Sums of squares for a spin-½ chain with XIX, XIZ, ZIX, XXZ and ZXX terms

Each site n ∈ ℤ has a spin ½, with Pauli matrices Xₙ, Yₙ, Zₙ, and

H = Σₙ [XₙXₙ₊₂ − XₙZₙ₊₂ − ZₙXₙ₊₂ + XₙXₙ₊₁Zₙ₊₂ + ZₙXₙ₊₁Xₙ₊₂].

Bound the ground-state energy per site, e, by writing H as a constant plus squares.

Bounds are rounded outwards (lower ones down, upper ones up), but values after ≈ are rounded to the nearest. Gaps come from the printed numbers.

Term by term, e ≥ −5. Anticommuting terms do better, with a term shared among its translates where that helps: (−X₁Z₃ + 0.5X₂X₃Z₄ + 0.5X₃X₄Z₅)² = 1.5 and (X₁X₃ − Z₁X₃ + Z₃X₄X₅)² = 3, so e ≥ −√1.5 − √3 ≥ −2.957.

A square A†A has a nonnegative mean, and a Pauli string's lies in [−1, 1]. Write ≃ for equality once summed over translates.
A = 3 − X₁Z₃ + X₃X₅ − X₃Z₅ + X₁X₂Z₃ + X₃X₄Z₅ has A†A = 14 − 2X₂ − 2X₄ − 6X₁Z₃ + 6X₃X₅ − 6X₃Z₅ + 6X₁X₂Z₃ + 6X₃X₄Z₅ ≃ 14 − 4X₁ + 6X₁X₃ − 12X₁Z₃ + 12X₁X₂Z₃.
B = 3 + X₃ + X₁X₃ − Z₁X₃ − Z₃X₅ + Z₁X₂X₃ + Z₃X₄X₅ has B†B = 15 + 2X₁ − 2Z₁ − 2X₂ + 6X₃ − 2X₄ + 2Z₁X₂ + 6X₁X₃ − 6Z₁X₃ − 6Z₃X₅ + 6Z₁X₂X₃ + 6Z₃X₄X₅ ≃ 15 + 4X₁ − 2Z₁ + 2Z₁X₂ + 6X₁X₃ − 12Z₁X₃ + 12Z₁X₂X₃.
The summand of H is then ≃ (1/12) A†A + (1/12) B†B − 29/12 + (1/6) Z₁ − (1/6) Z₁X₂, so e ≥ −29/12 − 1/6 − 1/6 = −11/4 ≈ −2.7500.

A better choice:
C = 8 + 2X₁X₃ − 5Z₃X₅ + 4Z₁X₂X₃ + 3Z₂X₃X₄ has C†C = 118 + 32X₁X₃ − 80Z₃X₅ + 64Z₁X₂X₃ + 48Z₂X₃X₄ + 12X₁Z₂X₄ ≃ 118 + 32X₁X₃ − 80Z₁X₃ + 112Z₁X₂X₃ + 12X₁Z₂X₄.
D = 3 + 4X₃ + 4X₁X₃ − 2Z₃X₅ − 2Z₂X₃X₄ has D†D = 49 + 32X₁ + 24X₃ + 24X₁X₃ − 16Z₂X₄ − 12Z₃X₅ − 12Z₂X₃X₄ − 16X₁Z₂X₄ ≃ 49 + 56X₁ + 24X₁X₃ − 28Z₁X₃ − 12Z₁X₂X₃ − 16X₁Z₂X₄.
E = 5 − 2X₁Z₃ + 2X₃X₅ − 2X₃Z₅ + 2X₁X₂Z₃ + 2X₃X₄Z₅ has E†E = 45 − 8X₂ − 8X₄ − 20X₁Z₃ + 20X₃X₅ − 20X₃Z₅ + 20X₁X₂Z₃ + 20X₃X₄Z₅ ≃ 45 − 16X₁ + 20X₁X₃ − 40X₁Z₃ + 40X₁X₂Z₃.
The summand of H is then ≃ 0.0097 C†C + 0.0071 D†D + 0.025 E†E − 2.6175 + 0.0024 X₁ + 0.0192 X₁X₃ − 0.0252 Z₁X₃ − 0.0012 Z₁X₂X₃ − 0.0028 X₁Z₂X₄, so e ≥ −2.6683, after subtracting the sizes of the leftover strings.

Matrix-product states of bond dimension χ give e ≤ −1.907 (χ = 2), −2.026 (χ = 4), −2.040 (χ = 8) and −2.044 (χ = 16 to 32). From its unrounded means, the best has ⟨C†C⟩ = 27.2, ⟨D†D⟩ = 17.7 and ⟨E†E⟩ = 8.1. With their weights these contribute 0.264 + 0.126 + 0.203 = 0.593 to its excess of about 0.624 over −2.6683, and the leftover strings the rest. The best product state found has −1.684, which puts the correlation energy at about 0.360. Gaps to −2.044 below are fractions of that.

A semidefinite program finds the best squares built from all strings, of limited length, in a window of sites, with leftover terms of H bounded by their size:

most factors | most sites spanned | window | strings | e ≥ | gap | time
1 | 1 | 4 | 13 | −4.237 | 609% | 0.01 s
1 | 1 | 12 | 37 | −4.237 | 609% | 0.02 s
2 | 2 | 4 | 40 | −2.606 | 156% | 0.02 s
2 | 2 | 10 | 112 | −2.587 | 151% | 0.3 s
2 | 3 | 6 | 100 | −2.244 | 56% | 0.2 s
3 | 3 | 4 | 112 | −2.552 | 141% | 0.1 s
3 | 3 | 6 | 208 | −2.151 | 30% | 2 s
2 | 3 | 10 | 184 | −2.221 | 49% | 2 s

So −2.151 ≤ e ≤ −2.044. The lower bound comes from the row (3, 3, 6), by a separate certificate that is not printed. The row (2, 3, 6) falls from −2.244 to −2.362 when the squares may not use Xₙ anywhere, −2.334 without Zₙ, −2.295 without XₙXₙ₊₁, −2.281 without XₙZₙ₊₁, −2.281 without ZₙXₙ₊₁, −2.261 without XₙYₙ₊₂, −2.261 without YₙXₙ₊₂ and −2.260 without Yₙ. Other strings, which it uses no more than these, were not tested.

uncertified mean | best row's optimum | trial state
XₙXₙ₊₂ | −0.267 | −0.276
XₙZₙ₊₂ | 0.578 | 0.528
ZₙXₙ₊₂ | 0.578 | 0.528
XₙXₙ₊₁Zₙ₊₂ | −0.363 | −0.356
ZₙXₙ₊₁Xₙ₊₂ | −0.363 | −0.356
Xₙ | −0.261 | −0.249
XₙZₙ₊₁Xₙ₊₃ | −0.025 | 0.011